A renormalized lower bound for a spin-½ chain with XYY, YYX, XZ, ZX and ZZ terms

Each site n ∈ ℤ has a spin ½, with Pauli matrices Xₙ, Yₙ, Zₙ, and

H = Σₙ [−XₙYₙ₊₁Yₙ₊₂ − YₙYₙ₊₁Xₙ₊₂ − 0.5 (XₙZₙ₊₁ + ZₙXₙ₊₁) + ZₙZₙ₊₁].

Bound the ground-state energy per site, e, by consistent marginals that a matrix-product tensor compresses.

Bounds are rounded outwards (lower ones down, upper ones up). Gaps come from the printed numbers.

Take the matrix-product state with A(↑) = [[5, −2], [2, −2]] and A(↓) = [[4, 4], [−4, 0]]. On the entries 11, 12, 22 of a symmetric M, its transfer map M → ΣAMAᵀ is [[41, 12, 20], [−6, −30, 4], [20, −8, 4]], with leading eigenvalue 49.37. Contracting with the left and right fixed points [[0.690, 0.036], [0.036, 0.310]] and [[0.690, −0.036], [−0.036, 0.310]] (shown rounded) gives ⟨XₙYₙ₊₁Yₙ₊₂⟩ = 0.3949, ⟨YₙYₙ₊₁Xₙ₊₂⟩ = 0.3949, ⟨XₙZₙ₊₁⟩ = 0.4293, ⟨ZₙXₙ₊₁⟩ = 0.4293 and ⟨ZₙZₙ₊₁⟩ = −0.4792, so e ≤ −1.698. Bond dimension χ = 48 gives e ≤ −1.799. The best product state found has −1.207, which puts the correlation energy at about 0.592. Gaps to −1.799, in brackets below, are fractions of that.

Minimizing the energy over density matrices of a window whose left and right marginals agree gives e ≥ −3.120 on 3 sites (223%), −1.998 on 4 (34%), −1.987 on 5 (32%), −1.986 on 6 (32%) and −1.860 on 7 (10%), the last in 2 s.

Beyond six sites, keep only ω = (1⊗W⊗1)ρ(1⊗W⊗1)ᵀ, of side 4χ², where W sends the inner spins to the product of their matrices: ↑↑ → [[21, −6], [6, 0]], ↑↓ → [[28, 20], [16, 8]], ↓↑ → [[28, −16], [−20, 8]], ↓↓ → [[0, 16], [−16, −16]], and so on. If R and L multiply in one more spin's matrix on the right and on the left, the next length's ω′ ⪰ 0 has tr_right ω′ = (1⊗R)ω(1⊗R)ᵀ and tr_left ω′ = (L⊗1)ω(L⊗1)ᵀ. The true state meets all these conditions whatever the tensor, so each entry below is a lower bound on e. A column ends when it stalls, closes the gap or grows costly.

sites | side of ρ | the tensor above | a χ = 3 tensor with energy −1.733 | a χ = 4 tensor with energy −1.774
8 | 256 | −1.862 (11%), 0.2 s | −1.856 (9.6%), 0.5 s | −1.854 (9.3%), 4 s
12 | 4096 | −1.854 (9.3%), 0.3 s | −1.839 (6.8%), 1 s | −1.829 (5.1%), 11 s
16 | 65536 | −1.851 (8.8%), 0.4 s | −1.834 (5.9%), 2 s | −1.819 (3.4%), 20 s
24 | 2²⁴ | −1.851 (8.8%), 0.6 s | −1.834 (5.9%), 5 s | −1.818 (3.2%), 47 s

Compression leaves a gap of 0.019 at best in this table, 3.2 times smaller than the 0.061 of seven full sites. A random χ = 2 tensor gives −1.986 (32%) on 12 sites. Altogether −1.818 ≤ e ≤ −1.799. The lower bound comes from the table's entry for 24 sites and χ = 4, and the upper from the state with χ = 48, by separate certificates that are not printed.

uncertified mean | optimum on 24 sites, χ = 4 | a trial state of large χ
XₙYₙ₊₁Yₙ₊₂ | 0.4565 | 0.4507
YₙYₙ₊₁Xₙ₊₂ | 0.4565 | 0.4507
XₙZₙ₊₁ | 0.2976 | 0.3238
ZₙXₙ₊₁ | 0.2976 | 0.3238
ZₙZₙ₊₁ | −0.6072 | −0.5745